Delsarte–Yudin bounds for 50 axes on ℝP² with the frame potential (1 − r²)¹⁴

N = 50 undirected axes in ℝ³ act as classical particles. Two at an angle θ have the distance r = sin θ. The energy E sums (1 − r²)¹⁴ over all 1225 pairs, and E₀ is its minimum.

Bounds are rounded outwards (lower ones down, upper ones up). Gaps come from the printed bounds, and shares of the gap are rounded so that they add up.

With t = cos²θ, a pair has f(t) = t¹⁴. The zonal polynomials of ℝP² are P₁ = (3t − 1)/2, P₂ = (35t² − 30t + 3)/8, P₃ = (231t³ − 315t² + 105t − 5)/16, P₄ = (6435t⁴ − 12012t³ + 6930t² − 1260t + 35)/128, P₅ = (46189t⁵ − 109395t⁴ + 90090t³ − 30030t² + 3465t − 63)/256, … By the addition theorem, each structure factor S_k = 1 + (1/25) Σ_pairs P_k(t) is a sum of squares. For h = Σ c_k P_k,
E = 1250 c₀ − 25 h(1) + Σ_pairs (f − h) + 25 Σ_(k≥1) c_k S_k,
so E₀ ≥ 1250 c₀ − 25 h(1) if h ≤ f and c₁, c₂, … ≥ 0.

Where should h touch f? The uniform moments are ⟨t^j⟩ = 1/3, 1/5, 1/7, 1/9, 1/11, 1/13, 1/15, 1/17, 1/19, … If S₁ to S_m vanished, a particle's 49 partners would have Σ t^j = 50⟨t^j⟩ − 1 = 47/3, 9, 43/7, 41/9, 39/11, 37/13, 7/3, 33/17, 31/19, … up to j = m. Rule m, the Gauss or Radau quadrature for these sums, puts w partners at each root t of a polynomial. As f's derivatives are nonnegative, its Hermite interpolant there is an h ≤ f. Each has c_k ≥ 0, and proves E₀ ≥ 25 Σ w f. The last column is the rule's own 1 + Σ w P_(m+1)(t), which no real configuration can make negative. All entries are calculated from the unrounded t and w.
m | polynomial | t (w) | f(t) | lower bound | S_(m+1)
1 | 147t − 47 | 0.320 (49) | 1.167×10⁻⁷ | 0.0001 | −17
2 | t(47t − 27) | 0 (21.73), 0.574 (27.27) | 0, 0.0004263 | 0.2 | −14
3 | 77t² − 63t + 6 | 0.110 (31.82), 0.708 (17.18) | 3.815×10⁻¹⁴, 0.007975 | 3.4 | −12
4 | t(126t² − 133t + 27) | 0 (13.83), 0.274 (23.3), 0.781 (11.87) | 0, 1.363×10⁻⁸, 0.03157 | 9.37 | −9.6
5 | 1617t³ − 2079t² + 651t − 29 | 0.053 (22.62), 0.409 (17.52), 0.823 (8.85) | 1.5×10⁻¹⁸, 3.726×10⁻⁶, 0.06543 | 14.48 | −7.7
6 | t(12441t³ − 18711t² + 7875t − 805) | 0 (9.99), 0.151 (18.3), 0.507 (13.6), 0.847 (7.11) | 0, 3.172×10⁻¹², 7.326×10⁻⁵, 0.09704 | 17.27 | −5.5
7 | 14157t⁴ − 24024t³ + 12474t² − 2016t + 49 | 0.029 (16.95), 0.242 (14.84), 0.567 (11.01), 0.858 (6.21) | 3.5×10⁻²², 2.425×10⁻⁹, 0.0003572, 0.1170 | 18.269 | −2.4
8 | t(17017t⁴ − 30888t³ + 18018t² − 3696t + 189) | 0 (6.88), 0.075 (13.64), 0.291 (12.57), 0.588 (9.94), 0.861 (5.97) | 0, 1.9×10⁻¹⁶, 3.092×10⁻⁸, 0.0005928, 0.1225 | 18.428 | 3.6
At m = 9, 46189t⁵ − 65637t⁴ + 18018t³ + 6006t² − 2079t + 63 has a root outside (0, 1). Rule 8 has S₁₀ = 8.4, S₁₁ = −6.1, S₁₂ = 1.7, S₁₃ = −0.090, S₁₄ = 0.77.

For an explicit h of degree 4, round the nodes to 0, 0.3, 0.3, 0.8, 0.8 (doubled where h is tangent). Calculated unrounded and shown to 5 decimals (or to one digit where that would give 0), f's divided differences are
order 0: 0, 5×10⁻⁸, 5×10⁻⁸, 0.04398, 0.04398
order 1: 2×10⁻⁷, 2×10⁻⁶, 0.08796, 0.76966
order 2: 0.00001, 0.17592, 1.36339
order 3: 0.21989, 2.37495
order 4: 2.69383
h = (2×10⁻⁷)t + 0.00001t(t − 0.3) + 0.21989t(t − 0.3)² + 2.69383t(t − 0.3)²(t − 0.8)
= −0.17417t + 1.40356t² − 3.55148t³ + 2.69383t⁴
= 0.01462 + 0.08316 P₁ + 0.11808 P₂ + 0.1023 P₃ + 0.05358 P₄.
Here f − h = t(t − 0.3)²(t − 0.8)² f⁽⁵⁾(ξ)/120 ≥ 0, h(1) = 0.3717 and E₀ ≥ 8.9.

Rule 8 violates S₁₁ ≥ 0. Linear programs go further, with h ≤ f proved in interval arithmetic.
degree | k > 8 held at S_k ≈ 0 | nearest shells t (w) with w ≥ 0.01, uncertified | lower bound | next S_k ≤ −0.002 (k ≤ 26) | seconds
11 | 11 | 0.309 (11.21), 0.592 (9.66), 0.861 (5.94) | 18.440 | S₁₂ = −5.3 | 0.07
12 | 11, 12 | 0.364 (7.12), 0.6 (9.03), 0.862 (5.89) | 18.454 | S₁₃ = −4.4 | 0.07
13 | 11, 12, 13 | 0.452 (4.84), 0.613 (7.68), 0.862 (5.83) | 18.4650 | S₁₄ = −3.3 | 0.07
14 | 11, 12, 13, 14 | 0.511 (5.72), 0.632 (5.63), 0.863 (5.78) | 18.4713 | S₁₅ = −1.6 | 0.1
26 | 11, 12, 13, 14, 15, 18, 21, 22, 23, 24 | 0.535 (6.47), 0.644 (4.36), 0.863 (5.76) | 18.4733 | – | 0.1

The best of 1000 numerical descents has, numerically, the point group C2h, 28 kinds of site and the Delaunay coordinations 5 (×7), 6 (×42), 7 (×1), with t from 3×10⁻⁷ to 0.890. Its verified energy gives 18.4733 ≤ E₀ ≤ 18.5622. Relative to the upper bound, the gap is 100% at degree 1, 99% at 2, 82% at 3, 50% at 4, 22% at 5, 7.0% at 6, 1.6% at 7, 0.72% at 8, 0.66% at 11, 0.58% at 12, 0.52% at 13, 0.49% at 14 and 0.48% at 26.

Of the remaining gap of 0.0889, Σ (f − h) supplies 20.9% (all shares are uncertified, and from unrounded values). Here the trial's pairs are assigned to the relaxed optimum's nearest shell in t, for the first 7 of 10:
r | partners, relaxed | partners, trial | share of gap
0.371 | 5.76 | 5.88 | 19.3%
0.597 | 4.36 | 4.12 | 1.3%
0.682 | 6.47 | 6.96 | 0.3%
0.824 | 6.01 | 4.28 | under 0.1%
0.867 | 3.35 | 5.92 | under 0.1%
0.903 | 5.48 | 4.56 | under 0.1%
0.962 | 5.79 | 4.64 | under 0.1%
The S_k supply 79.1%, with 17.0% from those that the next table leaves out. Forbidding P_k at degree 26 adds the last column to the relative gap. A 0 means zero within the solvers' tolerance.
k | c_k | relaxed S_k | trial S_k | share of gap | loss
1 | 0.149 | 0 | 6.1×10⁻⁵ | 0.3% | 100%
2 | 0.210 | 0 | 0.00059 | 3.5% | 99%
5 | 0.0945 | 0 | 0.0024 | 6.5% | 39%
6 | 0.0452 | 0 | 0.0050 | 6.4% | 17%
7 | 0.0161 | 0 | 0.053 | 24.2% | 5.5%
8 | 0.00346 | 0 | 0.17 | 16.6% | 0.68%
9 | 0 | 5.4 | 5.5 | 0% | 0
10 | 0 | 2.6 | 1.6 | 0% | 0
11 | 0.000528 | 0 | 0.31 | 4.6% | 0.15%

No slack term can exceed the gap, so a ground state has S₁ ≤ 0.0889/(25c₁) ≤ 0.024.